Pair binding on a seven-site cluster with 15 bonds in the repulsive Hubbard model, over a range of U

The seven sites have one orbital each, and the 15 bonds are 1–2–3–4–5–6, 1–3, 1–5, 1–6, 1–7, 2–4, 2–5, 2–6, 3–5, 3–6 and 4–6. The Hamiltonian is H = −t Σ hᵢⱼ + U Σ nᵢ↑nᵢ↓, where hᵢⱼ = Σσ (c†ᵢσ cⱼσ + h.c.) hops along a bond. Here t = 1, so energies are in units of t.

E(N) is the lowest energy of this finite model with N electrons, and Δ = E(6) + E(4) − 2E(5) is negative when a pair binds. What is its sign throughout 6 ≤ U ≤ 16?

Lower bounds are rounded down (after a tiny safety margin that can shift even round values), and intervals where Δ's sign is proved are rounded inwards. Percentages come from the printed intervals.

The one-electron levels are −4.731, −0.767, 0.573, 1 (three times) and 1.925, so five free electrons leave an open shell, with one in the orbital at 0.573. Values on a grid prove nothing in between, but each E is a minimum of functions linear in U, and so is concave. It therefore lies above the chord through any two lower bounds, between their points, and below the straight line ⟨H(U)⟩ of any one trial state, whose slope is that state's number of doubly occupied sites. The lower bounds below come from verified Cholesky factorizations (the numbers of multiplets are 441 for N = 4, 735 for N = 5 and 1225 for N = 6; 1.9 s in all), and the lines from the lowest state at each point, rounded upwards.

U | E(4) ≥ | line above E(4) | E(5) ≥ | line above E(5) | E(6) ≥ | line above E(6)
6 | −8.7626 | −9.8643 + 0.1837U | −7.0886 | −8.5372 + 0.2415U | −5.4909 | −7.2633 + 0.2955U
8 | −8.4499 | −9.515 + 0.1332U | −6.6810 | −8.0552 + 0.1718U | −4.9910 | −6.6783 + 0.211U
10 | −8.2179 | −9.2283 + 0.1011U | −6.3845 | −7.6626 + 0.1279U | −4.6274 | −6.1922 + 0.1565U
12 | −8.0389 | −8.9905 + 0.0794U | −6.1600 | −7.343 + 0.0986U | −4.3533 | −5.7917 + 0.1199U
13.8 | −7.9095 | −8.8094 + 0.0653U | −6.0001 | −7.1043 + 0.0801U | −4.1596 | −5.4914 + 0.0966U
16 | −7.7806 | −8.6214 + 0.0526U | −5.8431 | −6.8609 + 0.0637U | −3.9712 | −5.1858 + 0.076U

The lines above the mean of E(4) and E(6) from U = 13.8 and 16 meet at U ≈ 14.823, at a height of −5.9505. The rival chord, under E(5), is at −5.9271 there and clears both ends too, so Δ < 0 on that whole interval. The points were chosen one at a time, each near the middle of a long stretch that was still open. Using every interval's chords and the lines from its two ends, they decide this much:

point added | proved | share of the range left open
6 and 16 | Δ < 0 on (6, 6.32) and (15.48, 16) | 92%
12 | Δ < 0 on (6, 6.44), (11.36, 13.72) and (13.88, 16) | 51%
8 | Δ < 0 on (6, 8.92), (10.85, 13.72) and (13.88, 16) | 21%
10 | Δ < 0 on (6, 13.72) and (13.88, 16) | 1.6%
13.8 | Δ < 0 on (6, 16) | 0%

Repulsion alone thus binds a pair here: at U = 8, two copies of the cluster gain at least 0.0777 (in units of t) by holding 4 and 6 electrons instead of 5 each.